Sturmian bounds for H₉⁸⁺ as a capped square antiprism

Nuclei 1–4 (charge 1) are at height z = 0.6, 0.7 from the z axis, at azimuths 0°, 90°, 180° and 270°; nuclei 5–8 (charge 1) are at height z = −0.6, 0.7 from the z axis, at azimuths 45°, 135°, 225° and 315°; nucleus 9 (charge 1) is at (0,0,1.2). They are held fixed. An electron in ℝ³, at distances r₁, …, r₉ from them, has H = −½Δ − 1/r₁ − … − 1/r₉ in atomic units. We enclose its ground energy E.

Bounds are rounded outwards (lower ones down, upper ones up), and the ratios Mv/v up for E's lower bound and down for its upper one. Gaps and percentages of −E come from the printed bounds.

The point group C₄v makes the sites within {1–4} and {5–8} equivalent. The table gives the distances Rᵢⱼ, the potential of the other charges Zⱼ, and ⟨H⟩ (rounded up) in each nucleus's own 1s orbital. Distances, overlaps and matrices are shown rounded, but used unrounded.
site | to 1–4 | to 5–8 | to 9 | Σ Zⱼ/Rᵢⱼ | 1s energy
1 | 0.990 (×2), 1.4 | 1.31 (×2), 1.76 (×2) | 0.922 | 6.47 | −5.63
5 | 1.31 (×2), 1.76 (×2) | 0.990 (×2), 1.4 | 1.93 | 5.91 | −5.37
9 | 0.922 (×4) | 1.93 (×4) | – | 6.41 | −5.46
Site 1 gives E ≤ −5.63, and merging all 9 units of charge gives E ≥ −40.5.

In the inner product of −½Δ + k²/2, k/rᵢ = Σₙ Pᵢₙ/n, where Pᵢₙ projects on the n² Sturmians of shell n about site i (hydrogen orbitals, all with exponent k). So H ≥ −k²/2 exactly when K = Σ ZᵢPᵢₙ/n is at most k (Birman–Schwinger). Past shell N, replacing 1/n by 1/(N+1) raises K and gives a lower bound on E, while replacing it by 0 gives an upper bound. As Σₙ Pᵢₙ = 1, either leaves a finite matrix.

For N = 1, K ≤ 4.5 + ½Σ ZᵢPᵢ₁, and that sum's nonzero eigenvalues are those of Mᵢⱼ = S(Rᵢⱼ)Zⱼ, with the overlap S(R) = (1+kR)e^(−kR). For a positive v, the top one lies between the least and greatest (Mv)ᵢ/vᵢ (Collatz–Wielandt). At k = 5.2, S(0.922) = 0.048, S(0.990) = 0.036, S(1.31) = 0.0084, S(1.4) = 0.0057, S(1.76) = 0.0011 and the rest are under 0.0005. Here are M, with its columns summed over equivalent sites, and a v:
M | 1–4 | 5–8 | 9 | v | Mv/v
1 | 1.077 | 0.019 | 0.048 | 1 | 1.145
5 | 0.019 | 1.077 | <0.001 | 1 | 1.097
9 | 0.192 | 0.002 | 1 | 1 | 1.194
So K ≤ 4.5 + 1.194/2 ≤ 5.2, and E ≥ −13.52.
For the upper bound, K ≥ Σ ZᵢPᵢ₁. At k = 2.4, S(0.922) = 0.351, S(0.990) = 0.314, S(1.31) = 0.177, S(1.4) = 0.151, S(1.76) = 0.076 and S(1.93) = 0.055. Here are M, with its columns summed over equivalent sites, and a v:
M | 1–4 | 5–8 | 9 | v | Mv/v
1 | 1.779 | 0.506 | 0.351 | 3 | 2.467
5 | 0.506 | 1.779 | 0.055 | 2 | 2.620
9 | 1.406 | 0.219 | 1 | 3 | 2.551
So K reaches 2.467 ≥ 2.4, and E ≤ −2.88.

More shells, with k tuned, give these bounds in interval arithmetic. Only functions invariant under C₄v are needed, as the ground state is positive.
N | functions | tail 9/(N+1) | lower | upper | gap/(−E) | time
1 | 3 | 9/2 | −13.0 | −3.0 | 131% | 20 ms
2 | 11 | 3 | −8.48 | −5.16 | 43% | 10 ms
3 | 26 | 9/4 | −7.79 | −6.76 | 13% | 10 ms
4 | 50 | 9/5 | −7.69 | −7.45 | 3.1% | 20 ms
6 | 136 | 9/7 | −7.654 | −7.622 | 0.42% | 30 ms
8 | 286 | 1 | −7.648 | −7.635 | 0.17% | 70 ms
12 | 852 | 9/13 | −7.6447 | −7.6408 | 0.051% | 0.6 s
16 | 1892 | 9/17 | −7.6440 | −7.6421 | 0.025% | 3.4 s
From N = 8 to 16 the gap falls like N^−2.8. The upper bound passes site 1's −5.63 by N = 3. An uncertified Ritz calculation in 423 Gaussians gives −7.6432.

A cut only misprices the weight beyond it. Here, uncertified, are the N = 16 trial state's weights ⟨Pᵢₙ⟩ in percent, the Gaussians' ⟨1/rᵢ⟩ = −∂E/∂Zᵢ, and the same derivative of the N = 2 lower bound.
site | n=1 | 2 | 3 | 4 | 5 | n>5 | ⟨1/rᵢ⟩ | at N=2
1 | 16.2 | 36.8 | 34.2 | 10.6 | 1.2 | 1.0 | 1.15 | 1.52
5 | 6.3 | 21.0 | 34.6 | 26.5 | 8.6 | 3.0 | 0.869 | 1.14
9 | 14.3 | 33.9 | 33.2 | 13.3 | 3.5 | 1.8 | 1.09 | 1.70
So ⟨−½Δ⟩ ≈ −7.643 + 4×1.15 + 4×0.869 + 1.09 ≈ 1.5. Cutting only some sites from 12 shells to 2 drops the lower bound from −7.645 to −8.222 for {5–8} (7.6% of −E), −7.805 for {1–4} (2.1%) and −7.698 for {9} (0.69%).

Multiplying every length by t, at N = 12, with the nuclear repulsion U ≥ 27.96/t:
t | E | gap/(−E) | E + U at least
0.25 | [−20.0424, −20.0398] | 0.013% | 91.7
0.5 | [−12.9056, −12.9023] | 0.026% | 43.0
0.75 | [−9.5791, −9.5755] | 0.038% | 27.7
1 | [−7.6447, −7.6408] | 0.051% | 20.3
1.25 | [−6.3759, −6.3714] | 0.071% | 15.9
1.5 | [−5.4779, −5.4729] | 0.091% | 13.1
2 | [−4.2893, −4.2826] | 0.16% | 9.69
E rises with t (Lieb–Simon), so each row's lower bound holds out to the next, starting from −40.5 at t = 0. That keeps E + U above hydrogen's −0.5 for all t ≤ 2.